How many s, p, d, f and g electrons does Tm⁸⁺ have?

The thulium ion Tm⁸⁺ has 61 electrons and a fixed nucleus, with H = Σᵢ(−½∇ᵢ² − 69/rᵢ) + W (continuum, nonrelativistic, atomic units), where W sums 1/rᵢⱼ over 1830 pairs. Let n count the electrons with orbital angular momentum l. Bound ⟨n⟩ in an exact ground state, of energy E.

Bounds are rounded outwards (lower ones down, upper ones up). The gap and percentages come from the printed numbers.

The Hartree–Fock determinant [Kr] 4d¹⁰ 4f¹⁰ 5s² 5p³ ⁸I° gives E ≤ −12922. So for any number t, a lower bound L on H + tn gives, in the ground state, t⟨n⟩ ≥ L − E ≥ L + 12922. Smearing the 61 electrons to Gaussians of width s lowers their repulsion, and their difference from a screening charge (charges q shaped like exp(−r²/a²)) has a positive Coulomb energy. Dropping that square gives Onsager's inequality W ≥ Σᵢu(rᵢ) − D, with u(r) = maxₛ[Σq erf(r/√(a² + s²))/r − 1/(√(2π)s)] and D = ΣΣqq′/√(π(a² + a′²)). That leaves independent electrons, whose lowest levels we add up. At t = 0, (q, a) = (1.9, 0.022), (7, 0.068), (17.7, 0.18), (33.6, 0.53) gives D ≤ 4874.30 (the unrounded sum of self-energies near 65.5, 287, 694, 850 and cross terms near 210, 209, 136, 727, 497, 1199). At a few radii, with one term for each Gaussian and the smeared electron's self-energy last, adding the terms as rounded:

r | best s | u(r) | screened charge 69 − ru
0.01 | 0.015 | 77 + 113 + 110 + 71 − 27 = 344 | 65.6
0.03 | 0.020 | 54 + 105 + 109 + 71 − 20 = 319 | 59.4
0.1 | 0.040 | 19.0 + 64.9 + 98.6 + 70.5 − 10.0 = 243.0 | 44.7
0.3 | 0.096 | 6.3 + 23.3 + 56.8 + 63.7 − 4.2 = 145.9 | 25.2
1 | 0.32 | 1.90 + 7.00 + 17.70 + 32.85 − 1.25 = 58.20 | 10.8
3 | 1.3 | 0.63 + 2.33 + 5.89 + 11.17 − 0.31 = 19.71 | 9.9

Lower bounds on the filled levels of −½∇² − 69/r + u are 1s² −2050.49, 2s² −339.07, 2p⁶ −325.54, 3s² −80.29, 3p⁶ −73.87, 3d¹⁰ −61.56, 4s² −19.75, 4p⁶ −17.08, 4d¹⁰ −12.15, 5s² −6.56, 4f¹³ −5.78, so E ≥ −8303.50 − 4874.30 ≥ −13178. That gap, 256 or 2.0% of the upper bound's size, gets divided by t, so t can't be small, while a large t distorts the atom.

The term tn shifts every level of one l by t, so t > 0 bounds the count from below and t < 0 from above. Each time the screening is refitted and the levels are refilled. An l that the determinant leaves empty is only lowered. The table has the best t tried from a round series, and, if that gives information, a smaller and a larger one.

l | t | L | count
s | 150 | −12396 | ≥ 3.5
s | 300 | −11796 | ≥ 3.7
s | 700 | −10908 | ≥ 2.8
s | −15 | −13402 | ≤ 32.0
s | −30 | −13754 | ≤ 27.8
s | −70 | −15172 | ≤ 32.2
p | 30 | −12739 | ≥ 6.1
p | 70 | −12259 | ≥ 9.4
p | 150 | −11738 | ≥ 7.8
p | −15 | −13604 | ≤ 45.5
p | −30 | −14160 | ≤ 41.3
p | −70 | −15942 | ≤ 43.2
d | 30 | −12793 | ≥ 4.3
d | 70 | −12404 | ≥ 7.4
d | 150 | −12354 | ≥ 3.7
d | −15 | −13636 | ≤ 47.6
d | −30 | −14198 | ≤ 42.6
d | −70 | −15917 | ≤ 42.8
f | 3000 | −13143 | ≥ −0.1 (no information)
f | −15 | −13435 | ≤ 34.2
f | −30 | −13872 | ≤ 31.7
f | −70 | −15192 | ≤ 32.5
g | −10 | −13220 | ≤ 29.8
g | −20 | −13371 | ≤ 22.5
g | −50 | −14250 | ≤ 26.6

With the p levels raised by 70, (q, a) = (2.9, 0.027), (11.3, 0.095), (22.8, 0.27), (23.2, 0.7) gives D ≤ 4723.05 and, per electron, the lower bounds 1s² −2054.44, 2s² −342.32, 2p⁶ −258.88, 3s² −83.16, 3d¹⁰ −64.47, 4s² −22.11, 4d¹⁰ −14.40, 4f¹⁴ −7.86, 5s² −7.30, 3p⁶ −6.76, 5d⁵ −4.78, so H + tn ≥ −7535.14 − 4723.05 ≥ −12259. Compared with t = 0, the filling has 1 more in 4f and 5 more in 5d, with 6 fewer in 4p. Hence the p count is ≥ (−12259 + 12922)/70 ≥ 9.4.

With the d levels raised by 70, (q, a) = (2, 0.023), (7.9, 0.069), (24.3, 0.24), (25.4, 0.76) gives D ≤ 4336.38 and, per electron, the lower bounds 1s² −2066.12, 2s² −354.62, 2p⁶ −341.23, 3s² −91.21, 3p⁶ −85.11, 4s² −26.59, 4p⁶ −23.89, 4f¹⁴ −12.19, 5s² −8.95, 5p⁶ −7.90, 6s² −4.26, 5f¹¹ −4.01, so H + tn ≥ −8067.05 − 4336.38 ≥ −12404. Compared with t = 0, the filling has 1 more in 4f, 6 more in 5p, 11 more in 5f and 2 more in 6s, with 10 fewer in 3d and 10 fewer in 4d. Hence the d count is ≥ (−12404 + 12922)/70 ≥ 7.4.

With the g levels lowered by 20, (q, a) = (4, 0.032), (15.2, 0.12), (20.5, 0.34), (21, 1.1) gives D ≤ 4252.68 and, per electron, the lower bounds 1s² −2065.15, 2s² −353.29, 2p⁶ −339.68, 3s² −93.70, 3p⁶ −87.30, 3d¹⁰ −75.15, 4s² −29.44, 4p⁶ −26.69, 5g¹⁸ −22.74, 4d⁷ −21.69, so H + tn ≥ −9117.83 − 4252.68 ≥ −13371. Compared with t = 0, the filling has 18 more in 5g, with 3 fewer in 4d, 13 fewer in 4f and 2 fewer in 5s. Hence the g count is ≤ (−13371 + 12922)/(−20) ≤ 22.5.

Taking the best rows, and that each count lies between 0 and 61:

l | determinant | certified
s | 2 + 2 + 2 + 2 + 2 | 3.7 to 27.8
p | 6 + 6 + 6 + 3 | 9.4 to 41.3
d | 10 + 10 | 7.4 to 42.6
f | 10 | 0.0 to 31.7
g | 0 | 0.0 to 22.5

The lower bounds account for 20.5 of the 61 electrons, or 34%. The table shows a positive mean count for s, p and d, and leaves that open for f and g.